Densest packings on the two-sublattice honeycomb lattice that avoid given separations

The infinite two-sublattice honeycomb lattice consists of the integer points (x, y) with x − y ≡ 1 (type A) or 2 (type B) mod 3, with metric R² = x² + xy + y². Each site has an occupation n = 0 or 1. Pairs fall into symmetry classes, and no two particles may form a pair of an excluded class.

class | R² | example | pairs per site
1 | 1 | (1,0) to (0,1), A–B | 3/2
2 | 3 | (1,0) to (0,2), A–A | 3/2
2′ | 3 | (2,0) to (0,1), B–B | 3/2
3 | 4 | (1,0) to (−1,0), A–B | 3/2
4 | 7 | (−2,0) to (0,1), A–B | 3
5 | 9 | (−2,0) to (1,0), A–A | 3/2
5′ | 9 | (−1,0) to (2,0), B–B | 3/2
6 | 12 | (−2,0) to (0,2), A–A | 3/2

Bound the greatest density θ of this hard-core gas, over all configurations, when the excluded classes are {1, 2, 2′, 3, 4}, {1, 2, 2′, 3, 4, 5}, {1, 2, 2′, 3, 4, 5, 5′} or {1, 2, 2′, 3, 4, 5, 5′, 6}.

An inequality that holds in every state of a small cluster can be averaged over all the cluster's symmetry images. That makes it a linear constraint on θ = ⟨n⟩ in any configuration, periodic or not. Below, a, b, c, … are the values on a cluster's sites, in order, and brackets give the classes of their pairs. In terms of the densities on each type of site, θ = (θ_A + θ_B)/2.

Excluding {1, 2, 2′, 3, 4}.
On the pair a (1,0), b (0,2) [types AA; excluded], ⟨(1−a)(1−b)⟩ = 1 − 2θ_A ≥ 0. Hence θ ≤ 3/4.
On (2,0), (0,1) [types BB; excluded], ⟨(1−a)(1−b)⟩ = 1 − 2θ_B ≥ 0. With the constraints so far, θ ≤ 1/2.
On the regular hexagon a (1,0), b (2,0), c (0,1), d (2,1), e (0,2), f (1,2) [types ABBAAB; all pairs excluded], only one particle fits, so 1 − 3θ_A − 3θ_B ≥ 0. With the constraints so far, θ ≤ 1/6.
With particles only at (0,1), with periods (3,0), (0,3) (6-site √3×√3 cell), θ = 1/6 is attained.

Excluding {1, 2, 2′, 3, 4, 5}. The bound θ ≤ 1/6 still holds.
With the same packing, θ = 1/6 is attained.

Excluding {1, 2, 2′, 3, 4, 5, 5′}.
On a (0,−1), b (1,−1), c (−1,0), d (1,0), e (2,0), f (−1,1), g (0,1), k (0,2) [types ABBABABA; all pairs excluded], only one particle fits, so 1 − 4θ_A − 4θ_B ≥ 0. With the constraints so far, θ ≤ 1/8.
With particles only at (0,1), with periods (2,2), (−2,4) (8-site 2×2 cell), θ = 1/8 is attained.

Excluding {1, 2, 2′, 3, 4, 5, 5′, 6}. The bound θ ≤ 1/8 still holds.
With the same packing, θ = 1/8 is attained.

excluded classes | sites in the largest cluster that the bound uses | upper bound | packing's density | gap relative to that density
{1, 2, 2′, 3, 4} | 6 | 1/6 | 1/6 | 0
{1, 2, 2′, 3, 4, 5} | 6 | 1/6 | 1/6 | 0
{1, 2, 2′, 3, 4, 5, 5′} | 8 | 1/8 | 1/8 | 0
{1, 2, 2′, 3, 4, 5, 5′, 6} | 8 | 1/8 | 1/8 | 0